Certifying the spin gap of an 11-site piece of the square lattice in the Hubbard model

The sites, with one orbital each, lie on a square grid:

 1   2
 3   4   5   6
     7       8
     9  10  11

The 12 nearest-neighbour bonds are 1–2, 3–4–5–6, 9–10–11, 1–3, 2–4, 4–7, 6–8, 7–9 and 8–11. The Hamiltonian is H = −t Σ hᵢⱼ + U Σ nᵢ↑nᵢ↓, where hᵢⱼ = Σσ (c†ᵢσ cⱼσ + h.c.) hops along a bond. Here t = 1 and U = 1, so energies are in units of t.

For nine electrons in this finite lattice model, E(S) is the lowest energy with total spin S. Which spin lies lowest, and by how much?

Bounds are rounded outwards (lower ones down, upper ones up). Gaps and percentages come from the rounded numbers.

The one-electron levels are ±2.3894, ±1.7872, ±1.4142, ±1.0473 and 0 (three times), so nine free electrons leave an open shell, with one in the three orbitals at 0. That level is spanned by |2⟩ − |3⟩, |5⟩ − |7⟩ − |8⟩ + |10⟩ and |1⟩ − |4⟩ + |6⟩ + |9⟩ − |11⟩. The table has the first four of the five possible spins.

S | multiplets | free electrons | E(S) ≤ (Lanczos vector)
1/2 | 76,230 | −13.28 | −11.696
3/2 | 58,080 | −12.23 | −10.785
5/2 | 16,335 | −10.81 | −9.640
7/2 | 1,760 | −7.98 | −7.288

The trial states suggest Δ = E(3/2) − E(1/2) ≈ 0.911, but a positive lower bound on Δ needs a lower bound on E(3/2) above −11.696. We minimize ⟨H⟩ over moments for which ⟨A†B⟩ is a positive semidefinite matrix, and verify the dual solution in interval arithmetic. The sector enters as ⟨A†Z⟩ = 0 for Z = Σnᵢ − 9 and the total Sᶻ − S and S⁺, which annihilate a multiplet's top state. Moments are averaged over the four permutations of the sites that preserve H. Rung 0 draws A and B from 1, cᵢσ, nᵢ, nᵢ↑nᵢ↓, cᵢ↑cᵢ↓ and the spins Sᵢ, and each later rung adds a family, all together with adjoints, spin-rotated images and i ↔ j.

rung | added | moments | seconds | E(1/2) ≥ | E(3/2) ≥ | Δ ≥ | Δ ≤
0 | – | 373 and 373 | 0.2 | −13.277 | −12.229 | −0.533 | 2.492
1 | nᵢ↓cᵢ↑ on the 11 sites | 533 and 533 | 0.4 | −11.928 | −11.131 | 0.565 | 1.143
2 | Sᶻᵢcⱼ↑ + S⁻ᵢcⱼ↓ on the 12 bonds | 1106 and 1106 | 1.9 | −11.819 | −10.953 | 0.743 | 1.034
3 | Sᶻᵢcₖ↑ + S⁻ᵢcₖ↓ on the 14 pairs i, k two bonds apart | 2203 and 2203 | 12 | −11.744 | −10.910 | 0.786 | 0.959
4 | c†ⱼ↓cᵢ↑cᵢ↓ on the 12 bonds | 3383 and 3383 | 27 | −11.741 | −10.901 | 0.795 | 0.956
5 | c†ᵢσ cⱼσ′ and cᵢσ cⱼσ′ on the 12 bonds | 4022 and 4022 | 46 | −11.733 | −10.884 | 0.812 | 0.948

Rung 1 is the first to prove Δ > 0, and the last bracket is 15% as wide as the expected gap. For the other spins, rung 0 without the condition on S⁺ gives E(S) ≥ −10.815 for all S ≥ 5/2. So the ground state is a doublet, and these bounds put every other spin at least 0.812 higher. The differences of each rung's two lower bounds, 0.797, 0.866, 0.834, 0.840 and 0.849 from rung 1 on, are only estimates. At rung 2, a rotation-invariant mixture with only ⟨S²⟩ ≥ 15/4 has 563 moments and gives E(3/2) ≥ −11.895, a loss of 0.942. Keeping Sᶻ = 3/2 but dropping the condition on S⁺ gives −10.953, with no loss at these digits.

Some uncertified moments at rung 5, beside the symmetry-averaged trial states', are:

moment | S = 1/2, optimum | S = 1/2, trial | S = 3/2, optimum | S = 3/2, trial
⟨Sᶻ₁⟩ | −0.017 | −0.029 | 0.159 | 0.132
⟨Sᶻ₂⟩ | 0.237 | 0.266 | 0.279 | 0.292
⟨Sᶻ₄⟩ | −0.001 | −0.007 | 0.055 | 0.007
⟨Sᶻ₅⟩ | 0.009 | 0.002 | 0.147 | 0.213
⟨Sᶻ₆⟩ | 0.005 | −0.0004 | 0.067 | −0.008
⟨Sᶻ₈⟩ | 0.006 | 0.000 | 0.096 | 0.150
⟨Sᶻ₁₁⟩ | 0.006 | 0.0003 | 0.110 | 0.067
⟨h₁₂⟩ | 1.150 | 1.159 | 0.926 | 0.916
⟨h₂₄⟩ | 0.737 | 0.731 | 0.820 | 0.828
⟨h₄₅⟩ | 1.004 | 1.005 | 0.887 | 0.858
⟨h₅₆⟩ | 1.276 | 1.283 | 1.123 | 1.128
⟨h₆₈⟩ | 1.169 | 1.167 | 1.179 | 1.241
⟨h₈,₁₁⟩ | 1.211 | 1.215 | 1.088 | 1.074
electrons per orbital at −1.4142 | 1.978 | 1.984 | 1.873 | 1.981
electrons per orbital at −1.0473 | 1.961 | 1.978 | 1.126 | 1.000
electrons per orbital at 0.0000 | 0.352 | 0.342 | 0.671 | 0.670
electrons per orbital at 1.0473 | 0.009 | 0.012 | 0.006 | 0.008
electrons per orbital at 1.4142 | 0.006 | 0.008 | 0.009 | 0.013

For other values of U the first rungs give these lower bounds on Δ.

U | E(1/2) ≤ | E(3/2) ≤ | difference | rung 1 | rung 2 | rung 3
−8 | −37.302 | −31.524 | 5.778 | 3.778 | 4.301 | 4.520
−2 | −17.751 | −16.134 | 1.617 | 0.978 | 1.113 | 1.185
2 | −10.415 | −9.614 | 0.801 | 0.035 | 0.438 | 0.500
4 | −8.600 | −7.962 | 0.638 | −0.807 | −0.038 | 0.047
8 | −6.768 | −6.357 | 0.411 | −1.699 | −0.528 | −0.398
16 | −5.504 | −5.324 | 0.180 | −2.279 | −0.857 | −0.662